Interpolating in the repulsion: masses 1.1, 1 and ∞ and charges −1, −0.8 and 4/3

In the 3D continuum (ħ = 1), three particles with masses 1.1, 1 and ∞ and charges −1, −0.8 and 4/3 have
H = 5p₁²/11 + p₂²/2 + 0.8/r₁₂ − 4/(3r₁₃) − 16/(15r₂₃).
E is the bottom of the spectrum, with particle 3 fixed.

Final and intermediate bounds are rounded outwards (lower ones down, upper ones up), with their coefficients rounded in the safe direction. Gaps come from the printed bounds.

1. Bazley's bound. Without 0.8/r₁₂ the ground state is exp(−22r₁₃/15 − 16r₂₃/15), at −44/45 − 128/225 = −116/75, and the next level is 32/75 higher. That alone gives E ≥ −1.5467. The bare ground state has ⟨r₁₂⟩ = 3/(44/15) + 3/(32/15) − (3·(22/15)² + 7·(22/15)·(16/15) + 3·(16/15)²)/(2·(38/15)³) ≤ 1.789, so by Cauchy–Schwarz 0.8/r₁₂ is at least 0.8/1.789 times its projector. That lifts this one state and leaves the next level where it is.
E ≥ −116/75 + min(0.8/1.789, 32/75) = −1.12. Let E(c) be the energy with c/r₁₂ as the repulsion. The same value −1.12 already bounds E(0.764), since (32/75)·1.789 ≤ 0.764, so the rest of the repulsion has gone unused.

2. A coupling at which nothing binds. Below the threshold, the deeper atom's energy, E(c) would be an eigenvalue (HVZ theorem), with an eigenfunction ψ. Following Lieb, take the inner product of its equation with r₁₃ψ. The p₁² term is positive by Hardy's inequality, particle 2's atom minus E(c) is positive, and particle 1's attraction gives minus its coupling. Adding the same for r₂₃ψ, c⟨(r₁₃ + r₂₃)/r₁₂⟩ is less than the sum of the attractive couplings, and it is at least c by the triangle inequality. At c = 4/3 + 16/15 = 2.4 no eigenvalue can lie below the threshold, so E(2.4) = −44/45.

3. Chords. E(c) is an infimum of linear functions, so it lies above its chords. More is true: after the best dilation a state has √(−⟨H⟩) = (net attraction)/(2√(kinetic energy)), which is linear in c, so their supremum √(−E) is convex and lies below its chords.
On the chord from c = 0 to 2.4, E = E(0.8) gives the far end the weight 0.8/2.4 = 1/3:
E ≥ −(2/3)·(116/75) − (1/3)·(44/45) = −916/675 ≥ −1.3571,
E ≥ −((2/3)·√(116/75) + (1/3)·√(44/45))² ≥ −1.3427.
On the chord from c = 0.764 to 2.4, E = E(0.8) gives the far end the weight (0.8 − 0.764)/(2.4 − 0.764) = 9/409:
E ≥ −(400/409)·1.12 − (9/409)·(44/45) = −2284/2045 ≥ −1.1169,
E ≥ −((400/409)·√1.12 + (9/409)·√(44/45))² ≥ −1.1168.

4. A trial state. Any state's mean energy bounds E from above. Put r₁₂ = x + y, r₁₃ = x + z, r₂₃ = y + z, with volume r₁₂r₁₃r₂₃ dx dy dz. For the weight exp(−αx − βy − γz), let Π = αβγ. In units of 1/Π³, the overlap (the integral of 1) is 2(α + β + γ)(αβ + αγ + βγ) − 4Π, and the integral of 1/r₁₂ is 2α²β² + (α + β + γ)Π. By parts, ψ = e^(−F) has ⟨p²⟩ = ⟨∇²F⟩/2. Between two exponentials with exponents a, b and a′, b′ at a particle, its p² gives (a + b)(a′ + b′) − (ab′ + a′b)(1 − cos θ), with θ the angle there, and the integral of 1 − cos θ₁ is 4α²(β + γ). Take ψ = φ + 0.8χ, with φ = exp(2r₁₂ − 7r₁₃ − 7r₂₃) and χ = exp(−8r₁₃ − 2r₂₃).
φ² has (α, β, γ) = (10, 10, 28), Π = 2800 and overlap 2·48·660 − 4·2800 = 52160. 1/r₁₂ gives 2·100² + 134400 = 154400, 1/r₁₃ gives 2·280² + 134400 = 291200 and 1/r₂₃ gives 2·280² + 134400 = 291200.
Then p₁² gives −2·154400 + 7·291200 = 1729600 and p₂² gives −2·154400 + 7·291200 = 1729600. The kinetic energy is (5/11)·1729600 + (1/2)·1729600 = 18160800/11 and the net attraction is −0.8·154400 + (4/3)·291200 + (16/15)·291200 = 575360.
φχ has (α, β, γ) = (13, 7, 24), Π = 2184 and overlap 2·44·571 − 4·2184 = 41512. 1/r₁₂ gives 2·91² + 96096 = 112658, 1/r₁₃ gives 2·312² + 96096 = 290784 and 1/r₂₃ gives 2·168² + 96096 = 152544. The three 1 − cos θ give 20956, 7252 and 46080.
Then p₁² gives 40·41512 + 16·20956 = 1995776 and p₂² gives 10·41512 + 4·7252 = 444128. The kinetic energy is (5/11)·1995776 + (1/2)·444128 = 12421584/11 and the net attraction is −0.8·112658 + (4/3)·290784 + (16/15)·152544 = 460299.2.
χ² has (α, β, γ) = (16, 4, 20), Π = 1280 and overlap 2·40·464 − 4·1280 = 32000. 1/r₁₂ gives 2·64² + 51200 = 59392, 1/r₁₃ gives 2·320² + 51200 = 256000 and 1/r₂₃ gives 2·80² + 51200 = 64000.
Then p₁² gives 8·256000 = 2048000 and p₂² gives 2·64000 = 128000. The kinetic energy is (5/11)·2048000 + (1/2)·128000 = 10944000/11 and the net attraction is −0.8·59392 + (4/3)·256000 + (16/15)·64000 = 362086.4.
Relative to φ², the other two have the weights 1.6·(50/39)³ ≈ 3.371601 and 0.64·(35/16)³ ≈ 6.699219. The sums are about 406496.9 for the norm, 12123430 for the kinetic energy and 4553001 for the attraction.
Multiplying the exponents by λ gives ⟨H⟩ ≤ 29.8242λ² − 11.2005λ. At λ ≈ 0.1878, E ≤ −11.2005²/(4·29.8242) ≤ −1.0515.

Result: −1.1168 ≤ E ≤ −1.0515. Relative to the threshold's magnitude, 44/45, the gaps are 50.6% (no repulsion), 7.0% (Bazley), 31.3% (chord from 0), 29.8% (its square-root form), 6.7% (chord from 0.764) and 6.7% (square-root chord from 0.764). A large basis gives −1.0536 (uncertified), 0.0632 above the lower bound and 0.0021 below the upper. The last particle's binding energy is between 0.0737 and 0.1391.